Three electrons in a lattice of five wells, in one dimension

Three electrons (ħ = m = 1) move in the continuum between hard walls at x = ±10, in the potential v(x) = −cos(πx/2). They have the softened Coulomb repulsion w(r) = 1/√(r² + 0.0625). E is the lowest doublet, and E′ the lowest quartet.

Bounds, including those on w, one-electron levels and Onsager's cost, are rounded outwards (lower ones down, upper ones up). Gaps come from the printed numbers.

The lowest one-electron levels are:
orbital | free wavenumber | energy to first order in v | certified at least
1 | (1/20)π | 0.012 + 0 | −0.326
2 | (1/10)π | 0.049 + 0 | −0.313
3 | (3/20)π | 0.111 + 0 | −0.296
4 | (1/5)π | 0.197 + 0 | −0.281
5 | (1/4)π | 0.308 − 0.500 | −0.275
Dropping w gives E ≥ −2 × 0.326 − 0.313 = −0.965, and w ≥ w(20) ≥ 0.049 for each of three pairs raises that to −0.818.

Onsager: w is positive definite, so the three electrons with countercharges 0.1, 0.2 and 0.1 at −8, 0 and 8 have energy ≥ 0, self-terms included. In place of their repulsion, v gains 0.1w(|x + 8|) + 0.2w(|x|) + 0.1w(|x − 8|), at a cost of ½(3 + 0.1² + 0.2² + 0.1²)w(0) + 0.04w(8) + 0.01w(16) ≤ 6.126. The new levels give E ≥ −2 × 0.220 − 0.220 − 6.126 = −6.786, worse than dropping w.

A preliminary trial state gives E ≤ −0.57. Bazley's inequality w ≥ P[P(w + c)⁻¹P]⁻¹P − c holds for any projection P and shift c > 0. If P keeps the orbital products with energy under the cutoff −0.57 + 3c, all others stay at or above −0.57, and a finite matrix gives the bound. Projected singly, the pairs in the orbitals (1,1,2), even or odd under exchange, would trade means for harmonic means:
pair | number | ⟨w⟩ | 1/⟨1/(w + 0.2)⟩ − 0.2
(1,1) even | 1 | 0.686 | 0.310
(1,2) odd | 1.5 | 0.510 − 0.352 ≈ 0.158 | 0.144
(1,2) even | 0.5 | 0.510 + 0.352 ≈ 0.862 | 0.393
First order is about −0.965 + 0.686 + 1.5 × 0.158 + 0.5 × 0.862 ≈ 0.389. The cutoff 0.03 keeps 40 doublets and gives −0.573. The best trial state's main configurations in the first eight orbitals have these uncertified weights.
orbitals | energy | in that matrix's lowest state | in the best trial state
(3,3,4) | −2 × 0.296 − 0.281 = −0.873 | 0.1637 | 0.1653
(1,3,4) | −0.326 − 0.296 − 0.281 = −0.903 | 0.1635 | 0.1625
(1,4,5) | −0.326 − 0.281 − 0.275 = −0.882 | 0.1555 | 0.1559
(2,3,3) | −0.313 − 2 × 0.296 = −0.905 | 0.0993 | 0.0991
(1,2,3) | −0.326 − 0.313 − 0.296 = −0.935 | 0.0929 | 0.0918
(1,2,5) | −0.326 − 0.313 − 0.275 = −0.914 | 0.0918 | 0.0912
(1,1,4) | −2 × 0.326 − 0.281 = −0.933 | 0.0692 | 0.0684
all others | – | 0.1641 | 0.1658

Rayleigh–Ritz gives upper bounds, and gaps are relative to w's effect, 0.394.
c | cutoff | states | lower | upper | gap | time
0.2 | 0.03 | 40 | −0.5726 | −0.5709 | 0.43% | 70 ms
0.5 | 0.93 | 165 | −0.571356 | −0.571313 | 0.011% | 0.13 s
1 | 2.43 | 480 | −0.5713343 | −0.5713315 | 0.00071% | 0.37 s
So −0.5713343 ≤ E ≤ −0.5713315. The trial state has ⟨Σw⟩ ≈ 0.324 and largest natural occupations 1.035, 1.000, 0.964, 0.001.

The same method encloses the other state.
state | bound without w | main orbitals and weight | lower | upper | minus E
lowest quartet | −0.935 | (1,3,4), 37% | −0.571332 | −0.571313 | [−0.0000005, 0.0000213]

Other repulsions give:
w | E | E′ − E (≥ 0 by Lieb–Mattis)
0.1/√(r² + 0.0625) | [−0.88946, −0.88933] | [0.00396, 0.00410]
0.25/√(r² + 0.0625) | [−0.82553, −0.82546] | [0.00079, 0.00087]
0.5/√(r² + 0.0625) | [−0.73617, −0.73615] | [0.00012, 0.00015]
1.5/√(r² + 0.0625) | [−0.41056, −0.41055] | [0, 0.00001]